BH₃⁷⁺ as a square: a lower bound from the local energy of a combination of Slater functions

An electron moves around these fixed nuclei, with positions (x, y, z) in bohr:
  1: charge 5 at (0.008, 0.008, 0)
  2: charge 1 at (−0.492, 0.008, 0)
  3: charge 1 at (−0.492, −0.492, 0)
  4: charge 1 at (0.008, −0.492, 0)
E is the ground-state energy. In atomic units, without the constant repulsion between the nuclei, H = −∇²/2 + V, where V is the sum over the nuclei of −(charge)/(distance from the nucleus). Write Δ for ∇².
A variational calculation with many Gaussians gives E ≈ −17.979 (computed). The task is to prove a lower bound without a basis set.

Terms that are alike share a coefficient, and are written as sums:
  Σ is over all the nuclei
  Σ_A is over nucleus 1
  Σ_B is over nuclei 2 and 4
  Σ_C is over nucleus 3
  Σ_K is over the pairs (1, 2) and (1, 4), 0.50 apart
  Σ_L is over the pairs (2, 3) and (4, 3), 0.50 apart
  Σ_M is over the pair (1, 3), 0.71 apart
  Σ_N is over the pair (2, 4), 0.71 apart
  Σ_T is over the triples (1, 2, 3) and (1, 4, 3)
Inside a sum, a, b and d are the electron's distances from the first, second and third nucleus. So |∇a| = 1 and Δa = 2/a, and c = ∇a·∇b is the cosine of the angle between the directions to the two nuclei. Also r² = x² + y² + z².

For a positive function P, which may have cusps but no kink across a surface, the local energy of φ = P is
  W = Hφ/φ = V − ΔP/(2P).
For any state ψ, integration by parts gives ⟨ψ|H − W|ψ⟩ = ∫|∇ψ − ψ∇φ/φ|²/2 ≥ 0, so E ≥ inf W (Barta's inequality). If P is a linear combination of fixed functions, W ≥ a given bound is one linear constraint on the coefficients for each point, so the best bound comes from linear programs, and needs no integrals. Only a few constraints are active. Adding a multiple of f to P changes W at the rate ((V − W)f − Δf/2)/P. The sum of these rates, weighted by the active constraints' Lagrange multipliers, is the rate at which the best bound starts to change, so it gives the coefficient's sign. The exception is an f that outgrows P far away, as a negative coefficient would then make P negative. Limits are for ε → 0⁺. Where W diverges, the constraint is that its leading coefficient is not negative, and the rates are those of that coefficient. The rates use the printed coefficients. Multipliers and optimized values are only computed. The multipliers add up to 1, apart from those where W diverges, and negligible ones are left out. “Proved” means that P > 0 and W ≥ the bound were verified for all configurations by interval arithmetic on boxes, with 1/r as a coordinate far away, and with each pole bounded through its coefficient. Proved bounds are rounded down, and the gaps and their percentages come from the bounds and E as printed.

Far away, W tends to −k²/2 if P falls off as exp(−kr), so the bound can only approach E if k ≤ √(−2E) ≈ 6.00. Start with equal orbitals on all the nuclei, P = Σ(exp(−5.4a)). At a nucleus, W has a pole with coefficient 5.4/P minus the charge. For one nucleus of each kind:
  nucleus 1: P ≈ 1.156, coefficient −0.329
  nucleus 2: P ≈ 1.156, coefficient 3.671
  nucleus 3: P ≈ 1.156, coefficient 3.671
A negative pole leaves W unbounded below, so this gives no bound.

Each new term comes from a scan of simple ones, with exponents and constants sized from the variational calculation. Every candidate in turn is added, with all the coefficients roughly optimized, and is set aside if that fails or makes them very large. One of the rest is picked by how close its bound comes to the computed E, with a penalty for a long formula. The other candidates shown are sampled afterwards, favouring those that gain, but leaving out any that beat it or nearly tie. Pairs of the candidates shown are tried too, though some may be skipped. A pair is kept only if it looks clearly better than those tried that include the term picked and have no tiny coefficient. The search also tries dropping a term that it added earlier. These tries are reported only when they are adopted.

Round 1. About 120 candidates are tried for a term βf, including these:
  f = Σ_N(exp(−2.7a − 2.7b)/(a + b)), Δf = Σ_N((−5.4/(a(a + b)) − 5.4/(b(a + b)) + 14.58(1 + c)/(a + b) − 2/(a(a + b)²) − 2/(b(a + b)²) + 10.8(1 + c)/(a + b)² + 4(1 + c)/(a + b)³) exp(−2.7a − 2.7b)).
  f = Σ_K(exp(−5.4a)/(1 + b)), Δf = Σ_K((−10.8/(a(1 + b)) + 29.16/(1 + b) − 2/(b(1 + b)²) + 10.8c/(1 + b)² + 2/(1 + b)³) exp(−5.4a)).
  f = Σ_M(a exp(−5.4b)), Δf = Σ_M((2/a − 10.8a/b + 29.16a − 10.8c) exp(−5.4b)). It outgrows P far away, so β ≥ 0.
  f = Σ_L(b² exp(−5.4a)), Δf = Σ_L((6 − 10.8b²/a + 29.16b² − 21.6bc) exp(−5.4a)). It outgrows P far away, so β ≥ 0.
With all the coefficients optimized again:
  f | best β | bound
  Σ_N(exp(−2.7a − 2.7b)/(a + b)) | −1.1 | −37.4
  Σ_K(exp(−5.4a)/(1 + b)) | 4.9 | −21.0
  Σ_M(a exp(−5.4b)) | no bound
  Σ_L(b² exp(−5.4a)) | no bound
Keep Σ_K(exp(−5.4a)/(1 + b)), so that P = Σ(exp(−5.4a)) + β Σ_K(exp(−5.4a)/(1 + b)).
With β = 5, E ≥ −21.1 is proved, which leaves a gap of 3.1 to the computed E.
At the optimum, the active constraint is:
  (1) (−0.26, −0.26, 0), 0.33 from nucleus 3: multiplier 1

Round 2. About 120 candidates are tried for a term γf, including these:
  f = Σ_T(abd exp(−1.8a − 1.8b − 1.8d)). It outgrows P far away, so γ ≥ 0.
  f = Σ_M((a − b)² exp(−2.7a − 2.7b)), Δf = Σ_M((4(a − b)/a − 5.4(a − b)²/a − 4(a − b)/b − 5.4(a − b)²/b + 4(1 − c) + 14.58(1 + c)(a − b)²) exp(−2.7a − 2.7b)).
  f = Σ_N((a − b)² exp(−2.7a − 2.7b)), Δf = Σ_N((4(a − b)/a − 5.4(a − b)²/a − 4(a − b)/b − 5.4(a − b)²/b + 4(1 − c) + 14.58(1 + c)(a − b)²) exp(−2.7a − 2.7b)).
  f = Σ_C(a exp(−5.4a)), Δf = Σ_C((2/a − 21.6 + 29.16a) exp(−5.4a)). It outgrows P far away, so γ ≥ 0.
  f = Σ_L(a² exp(−5.4b)), Δf = Σ_L((6 − 10.8a²/b + 29.16a² − 21.6ac) exp(−5.4b)). It outgrows P far away, so γ ≥ 0.
  f = Σ_M((a + b) exp(−2.7a − 2.7b)), Δf = Σ_M((2/a − 5.4(a + b)/a + 2/b − 5.4(a + b)/b − 10.8(1 + c) + 14.58(1 + c)(a + b)) exp(−2.7a − 2.7b)). It outgrows P far away, so γ ≥ 0.
  f = Σ_L((a + b)² exp(−2.7a − 2.7b)), Δf = Σ_L((4(a + b)/a − 5.4(a + b)²/a + 4(a + b)/b − 5.4(a + b)²/b + 4(1 + c) − 21.6(1 + c)(a + b) + 14.58(1 + c)(a + b)²) exp(−2.7a − 2.7b)). It outgrows P far away, so γ ≥ 0.
With all the coefficients optimized again:
  f | rate at (1) | best γ | bound
  Σ_T(abd exp(−1.8a − 1.8b − 1.8d)) | 0.015 | 29 | −20.7
  Σ_M((a − b)² exp(−2.7a − 2.7b)) | −0.38 | −8.5 | −19.6
  Σ_N((a − b)² exp(−2.7a − 2.7b)) | −0.38 | −6.9 | −19.4
  Σ_C(a exp(−5.4a)) | 0.29 | 4.0 | −20.3
  Σ_L(a² exp(−5.4b)) | −0.69 | no gain (meaning under about 1% of what is left to gain)
  Σ_M((a + b) exp(−2.7a − 2.7b)) | 0.44 | 31 | −19.3
  Σ_L((a + b)² exp(−2.7a − 2.7b)) | 0.16 | 4.1 | −20.6
Keep Σ_M((a + b) exp(−2.7a − 2.7b)), so that P = Σ(exp(−5.4a)) + β Σ_K(exp(−5.4a)/(1 + b)) + γ Σ_M((a + b) exp(−2.7a − 2.7b)).
With γ = 30 and β = 40, E ≥ −19.32 is proved, which leaves a gap of 1.3.

Round 3. So far k = 5.4. Try other values in P = Σ(exp(−ka)) + β Σ_K(exp(−ka)/(1 + b)) + γ Σ_M((a + b) exp(−0.5ka − 0.5kb)), optimizing the coefficients for each:
  k = 4.3: no bound
  k = 4.7: no bound
  k = 5.2: −19.42
  k = 5.4: −19.29
  k = 5.6: −19.61
  k = 5.9: −20.24
So k stays at 5.4.

Round 4. About 120 candidates are tried for a term δf, including these:
  f = Σ_L(exp(−2.7a − 5.4b)), Δf = Σ_L((−5.4/a − 10.8/b + 7.29(5 + 4c)) exp(−2.7a − 5.4b)).
  f = Σ_K(ab exp(−7.5a − 7.5b)), Δf = Σ_K((2a/b + 2b/a − 15a(2 + c) − 15b(2 + c) + 2c + 112.5ab(1 + c)) exp(−7.5a − 7.5b)).
  f = Σ_L((a + b)² exp(−2.7a − 2.7b)). It outgrows P far away, so δ ≥ 0.
  f = Σ_K(a exp(−5.4b)), Δf = Σ_K((2/a − 10.8a/b + 29.16a − 10.8c) exp(−5.4b)).
  f = Σ_K(ab exp(−5a − 5b)), Δf = Σ_K((2a/b + 2b/a − 10a(2 + c) − 10b(2 + c) + 2c + 50ab(1 + c)) exp(−5a − 5b)).
With all the coefficients optimized again:
  f | best δ | bound
  Σ_L(exp(−2.7a − 5.4b)) | 4.5 | −19.27
  Σ_K(ab exp(−7.5a − 7.5b)) | no gain
  Σ_L((a + b)² exp(−2.7a − 2.7b)) | no gain
  Σ_K(a exp(−5.4b)) | −1.1 | −19.27
  Σ_K(ab exp(−5a − 5b)) | 53 | −19.04
Keep Σ_K(ab exp(−5a − 5b)), so that P = Σ(exp(−5.4a)) + β Σ_K(exp(−5.4a)/(1 + b)) + γ Σ_M((a + b) exp(−2.7a − 2.7b)) + δ Σ_K(ab exp(−5a − 5b)).
With δ = 50, γ = 3 and β = 10.7, E ≥ −19.07 is proved, which leaves a gap of 1.1.
At the optimum, the active constraints are:
  (1) (0.22, 0.22, 0), 0.30 from nucleus 1: multiplier 0.962
  (2) (−0.29, −0.29, 0), 0.29 from nucleus 3: multiplier 0.03
  (3) (0.018, 0.018, 0), 0.014 from nucleus 1: multiplier 0.008

Round 5. About 120 candidates are tried for a term ηf, including these:
  f = Σ_M(exp(−7.5a − 7.5b)), Δf = Σ_M((−15/a − 15/b + 112.5(1 + c)) exp(−7.5a − 7.5b)).
  f = Σ_A(exp(−5.4a)), Δf = Σ_A((29.16 − 10.8/a) exp(−5.4a)).
  f = Σ_B(a exp(−10a)), Δf = Σ_B((2/a − 40 + 100a) exp(−10a)).
  f = Σ_K((a − b) exp(−5.4a)), Δf = Σ_K((2/a − 10.8(a − b)/a − 2/b + 10.8(c − 1) + 29.16(a − b)) exp(−5.4a)).
  f = Σ_M(exp(−5a − 5b)), Δf = Σ_M((−10/a − 10/b + 50 + 50c) exp(−5a − 5b)).
With all the coefficients optimized again:
  f | rates at (1), (2), (3) | weighted sum | best η | bound
  Σ_M(exp(−7.5a − 7.5b)) | −0.0016, 0.074, 0.024 | 0.00087 | no gain
  Σ_A(exp(−5.4a)) | 0.14, −0.13, 1.7 | 0.14 | 4.4 | −18.85
  Σ_B(a exp(−10a)) | −0.0080, −0.028, −0.15 | −0.0097 | −4.7 | −18.98
  Σ_K((a − b) exp(−5.4a)) | −0.31, 0.33, −10 | −0.37 | −1.4 | −18.64
  Σ_M(exp(−5a − 5b)) | −0.015, 0.28, −0.051 | −0.0064 | no gain
Some of their pairs, including the one that looked best, as ηf + ζg:
  f | g | best η, ζ | bound
  Σ_M(exp(−7.5a − 7.5b)) | Σ_M(exp(−5a − 5b)) | 49, −12 | −18.98
  Σ_A(exp(−5.4a)) | Σ_K((a − b) exp(−5.4a)) | 0.74, −1.1 | −18.63
  Σ_M(exp(−7.5a − 7.5b)) | Σ_K((a − b) exp(−5.4a)) | 5.5, −1.7 | −18.62
  Σ_A(exp(−5.4a)) | Σ_M(exp(−5a − 5b)) | 7.3, 4.9 | −18.40
Keep Σ_A(exp(−5.4a)) and Σ_M(exp(−5a − 5b)), so that P = Σ(exp(−5.4a)) + β Σ_K(exp(−5.4a)/(1 + b)) + γ Σ_M((a + b) exp(−2.7a − 2.7b)) + δ Σ_K(ab exp(−5a − 5b)) + η Σ_A(exp(−5.4a)) + ζ Σ_M(exp(−5a − 5b)).
With ζ = 5, η = 7.3, δ = 60, γ = 5 and β = 8.7, E ≥ −18.42 is proved, which leaves a gap of 0.44.
At the optimum, the active constraints are:
  (1) (−0.16, −0.16, 0.25), 0.34 from nucleus 1: multiplier 0.74
  (2) (0.05, 0.05, 0), 0.059 from nucleus 1: multiplier 0.2
  (3) (−0.01, −0.4, 0), 0.094 from nucleus 4: multiplier 0.06

Round 6. About 110 candidates are tried for a term κf, including these:
  f = Σ_K(a exp(−5.4b)).
  f = Σ_L(ab exp(−7.5a − 7.5b)), Δf = Σ_L((2a/b + 2b/a − 15a(2 + c) − 15b(2 + c) + 2c + 112.5ab(1 + c)) exp(−7.5a − 7.5b)).
  f = Σ_L(exp(−1.08a − 4.32b)), Δf = Σ_L((−2.16/a − 8.64/b + 1.1664(17 + 8c)) exp(−1.08a − 4.32b)).
  f = Σ_M(b² exp(−5.4a)), Δf = Σ_M((6 − 10.8b²/a + 29.16b² − 21.6bc) exp(−5.4a)). It outgrows P far away, so κ ≥ 0.
  f = Σ_N(exp(−5.4b)/(0.3 + a) + exp(−5.4a)/(0.3 + b)), Δf = Σ_N((−10.8/(a(0.3 + b)) + 29.16/(0.3 + b) − 2/(b(0.3 + b)²) + 10.8c/(0.3 + b)² + 2/(0.3 + b)³) exp(−5.4a) + (−10.8/(b(0.3 + a)) + 29.16/(0.3 + a) − 2/(a(0.3 + a)²) + 10.8c/(0.3 + a)² + 2/(0.3 + a)³) exp(−5.4b)).
One more from the sample is left out, because its weighted sum of rates is unreliable.
With all the coefficients optimized again:
  f | rates at (1), (2), (3) | weighted sum | best κ | bound
  Σ_K(a exp(−5.4b)) | −0.14, −0.12, 0.99 | −0.068 | −0.46 | −18.39
  Σ_L(ab exp(−7.5a − 7.5b)) | −0.0015, −0.00033, 0.00056 | −0.0011 | −27 | −18.38
  Σ_L(exp(−1.08a − 4.32b)) | −0.12, −0.21, −0.10 | −0.14 | −0.73 | −18.30
  Σ_M(b² exp(−5.4a)) | −0.18, 0.41, −0.19 | −0.063 | no gain
  Σ_N(exp(−5.4b)/(0.3 + a) + exp(−5.4a)/(0.3 + b)) | −0.11, −0.63, 7.2 | 0.22 | 6.1 | −18.28
Keep Σ_N(exp(−5.4b)/(0.3 + a) + exp(−5.4a)/(0.3 + b)), so that P = Σ(exp(−5.4a)) + β Σ_K(exp(−5.4a)/(1 + b)) + γ Σ_M((a + b) exp(−2.7a − 2.7b)) + δ Σ_K(ab exp(−5a − 5b)) + η Σ_A(exp(−5.4a)) + ζ Σ_M(exp(−5a − 5b)) + κ Σ_N(exp(−5.4b)/(0.3 + a) + exp(−5.4a)/(0.3 + b)).
With κ = 6, ζ = 10, η = 66, δ = 500, γ = 39 and β = 68, E ≥ −18.29 is proved, which leaves a gap of 0.31.

In all, P = Σ(exp(−5.4a)) + 68 Σ_K(exp(−5.4a)/(1 + b)) + 39 Σ_M((a + b) exp(−2.7a − 2.7b)) + 500 Σ_K(ab exp(−5a − 5b)) + 66 Σ_A(exp(−5.4a)) + 10 Σ_M(exp(−5a − 5b)) + 6 Σ_N(exp(−5.4b)/(0.3 + a) + exp(−5.4a)/(0.3 + b))
gives E ≥ −18.29. The gap is 1.7% of the binding energy, −E.